Four particles on a line with contact forces, of masses 1, 1, 4 and 4

In the 1D continuum (ħ = 1), four particles with masses 1, 1, 4 and 4 have
H = p₁²/2 + p₂²/2 + p₃²/8 + p₄²/8 − δ(x₁₂) − 6δ(x₁₃) − 6δ(x₁₄) − 6δ(x₂₃) − 6δ(x₂₄) − δ(x₃₄).
E is the bottom of the spectrum at zero total momentum, with no exchange symmetry imposed. Here xᵢⱼ = xᵢ − xⱼ.

Final and intermediate bounds are rounded outwards (lower ones down, upper ones up). Percentage gaps come from the printed bounds.

1. Pairs. If the momentum k is conjugate to a separation x, the lowest level of ak² − gδ(x) is −g²/(4a). A sum of such terms is at least the sum of their minima, and repulsions can be dropped. If each particle splits its kinetic energy equally among its pairs, they get a = 1/3, 5/24, 5/24, 5/24, 5/24, 1/12, and E ≥ −(1/(1/3) + 4·36/(5/24) + 1/(1/12))/4 ≥ −176.6.

2. Local energy. The kinks of ψ = exp(−0.1(5|x₁₂| + 48|x₁₃| + 48|x₁₄| + 48|x₂₃| + 48|x₂₄| + 20|x₃₄|)) cancel every δ. With the particles in a given order, ψ decays along each gap at a rate that sums the coefficients across it. Let Q = Σ (change of rate at a particle)²/(its mass). With rates in units of 0.1, Hψ/ψ = −0.005Q. Up to symmetry, with relative multiplicities marked ×, the orders are
1234 (×2): rates 101, 192, 116; Q = 101² + 91² + 76²/4 + 116²/4 = 23290
1324 (×2): rates 101, 121, 116; Q = 101² + 20²/4 + 5² + 116²/4 = 13690
1342: rates 101, 121, 101; Q = 101² + 20²/4 + 20²/4 + 101² = 20602
3124: rates 116, 121, 116; Q = 116²/4 + 5² + 5² + 116²/4 = 6778
By Barta's inequality the worst order, 1234, gives E ≥ −0.005·23290 ≥ −116.5.

3. The same ψ as a trial state. An order's weight is its relative multiplicity (1 unless marked) over the product of its rates:
Σ weights = 2/2249472 + 2/1417636 + 1/1234321 + 1/1628176 ≤ 0.0000037243,
Σ weights·Q = 46580/2249472 + 27380/1417636 + 20602/1234321 + 6778/1628176 ≥ 0.060874,
so E ≤ −0.005·0.060874/0.0000037243 ≤ −81.7.

Result: −116.5 ≤ E ≤ −81.7. Relative to the trial state's total binding, 81.7, the gaps are 116% (equal shares) and 42.6% (local energy). Orders equivalent to 1234 hold 23.9% of ψ², and those equivalent to 1324, with the largest weight, hold 37.9%.

The same argument bounds each pair of fragments. Their largest Q add up to one of these values, each shown for one split:
234 and 1: 96² + 28²/4 + 68²/4 = 10568
124 and 3: 53² + 43² + 96²/4 = 6962
34 and 12: 20²/4 + 20²/4 + 5² + 5² = 250
24 and 13: 48² + 48²/4 + 48² + 48²/4 = 5760
So the break-up threshold is at least −0.005·10568 ≥ −52.9, and the cluster is bound by at least 28.8.

Second case. Four particles with masses 1, 1, 4 and 4 have
H = p₁²/2 + p₂²/2 + p₃²/8 + p₄²/8 − δ(x₁₃) − δ(x₁₄) − δ(x₂₃) − δ(x₂₄) − 4δ(x₃₄).

1. Pairs. If each particle splits its kinetic energy equally among its attractive pairs, they get a = 7/24, 7/24, 7/24, 7/24, 1/12, and E ≥ −(4/(7/24) + 16/(1/12))/4 = −360/7 ≥ −51.43.

2. Local energy. The kinks of ψ = exp(−0.8(|x₁₃| + |x₁₄| + |x₂₃| + |x₂₄| + 10|x₃₄|)) cancel every δ. With rates in units of 0.8, Hψ/ψ = −0.32Q. Up to symmetry, with relative multiplicities marked ×, the orders are
1234 (×2): rates 2, 4, 12; Q = 2² + 2² + 8²/4 + 12²/4 = 60
1324 (×2): rates 2, 12, 12; Q = 2² + 10²/4 + 12²/4 = 65
1342: rates 2, 12, 2; Q = 2² + 10²/4 + 10²/4 + 2² = 58
3124: rates 12, 12, 12; Q = 12²/4 + 12²/4 = 72
By Barta's inequality the worst order, 3124, gives E ≥ −0.32·72 = −23.04.

3. The same ψ as a trial state.
Σ weights = 2/96 + 2/288 + 1/48 + 1/1728 = 85/1728 ≤ 0.049190,
Σ weights·Q = 120/96 + 130/288 + 58/48 + 72/1728 = 425/144 ≥ 2.9513,
so E ≤ −0.32·2.9513/0.049190 ≤ −19.19.

Result: −23.04 ≤ E ≤ −19.19. Relative to the trial state's total binding, 19.19, the gaps are 168% (equal shares) and 20.1% (local energy). Orders equivalent to 3124 hold 1.2% of ψ², and those equivalent to 1234, with the joint largest weight, hold 42.4%.

The same argument bounds each pair of fragments. Their largest Q add up to one of these values, each shown for one split:
234 and 1: 11²/4 + 11²/4 = 121/2
124 and 3: 1² + 1² + 2²/4 = 3
34 and 12: 10²/4 + 10²/4 = 50
24 and 13: 1² + 1²/4 + 1² + 1²/4 = 5/2
So the break-up threshold is at least −0.32·(121/2) = −19.36, which is too low for −19.19 to prove binding.

Third case. Four particles with masses 1, 1, 4 and 4 have
H = p₁²/2 + p₂²/2 + p₃²/8 + p₄²/8 − δ(x₁₂) − δ(x₁₃) − δ(x₁₄) − δ(x₂₃) − δ(x₂₄) − 4δ(x₃₄).

1. Pairs. If each particle splits its kinetic energy equally among its pairs, they get a = 1/3, 5/24, 5/24, 5/24, 5/24, 1/12, and E ≥ −(1/(1/3) + 4/(5/24) + 16/(1/12))/4 = −53.55.

2. Local energy. The kinks of ψ = exp(−0.1(5|x₁₂| + 8|x₁₃| + 8|x₁₄| + 8|x₂₃| + 8|x₂₄| + 80|x₃₄|)) cancel every δ. With rates in units of 0.1, Hψ/ψ = −0.005Q. Up to symmetry, with relative multiplicities marked ×, the orders are
1234 (×2): rates 21, 32, 96; Q = 21² + 11² + 64²/4 + 96²/4 = 3890
1324 (×2): rates 21, 101, 96; Q = 21² + 80²/4 + 5² + 96²/4 = 4370
1342: rates 21, 101, 21; Q = 21² + 80²/4 + 80²/4 + 21² = 4082
3124: rates 96, 101, 96; Q = 96²/4 + 5² + 5² + 96²/4 = 4658
By Barta's inequality the worst order, 3124, gives E ≥ −0.005·4658 = −23.29.

3. The same ψ as a trial state.
Σ weights = 2/64512 + 2/203616 + 1/44541 + 1/930816 ≤ 0.000064350,
Σ weights·Q = 7780/64512 + 8740/203616 + 4082/44541 + 4658/930816 ≥ 0.26017,
so E ≤ −0.005·0.26017/0.000064350 ≤ −20.21.

Result: −23.29 ≤ E ≤ −20.21. Relative to the trial state's total binding, 20.21, the gaps are 165% (equal shares) and 15.2% (local energy). Orders equivalent to 3124 hold 1.7% of ψ², and those equivalent to 1234, with the largest weight, hold 48.2%.

The same argument bounds each pair of fragments. Their largest Q add up to one of these values, each shown for one split:
234 and 1: 88²/4 + 88²/4 = 3872
124 and 3: 13² + 13² = 338
34 and 12: 80²/4 + 80²/4 + 5² + 5² = 3250
24 and 13: 8² + 8²/4 + 8² + 8²/4 = 160
So the break-up threshold is at least −0.005·3872 = −19.36, and the cluster is bound by at least 0.85.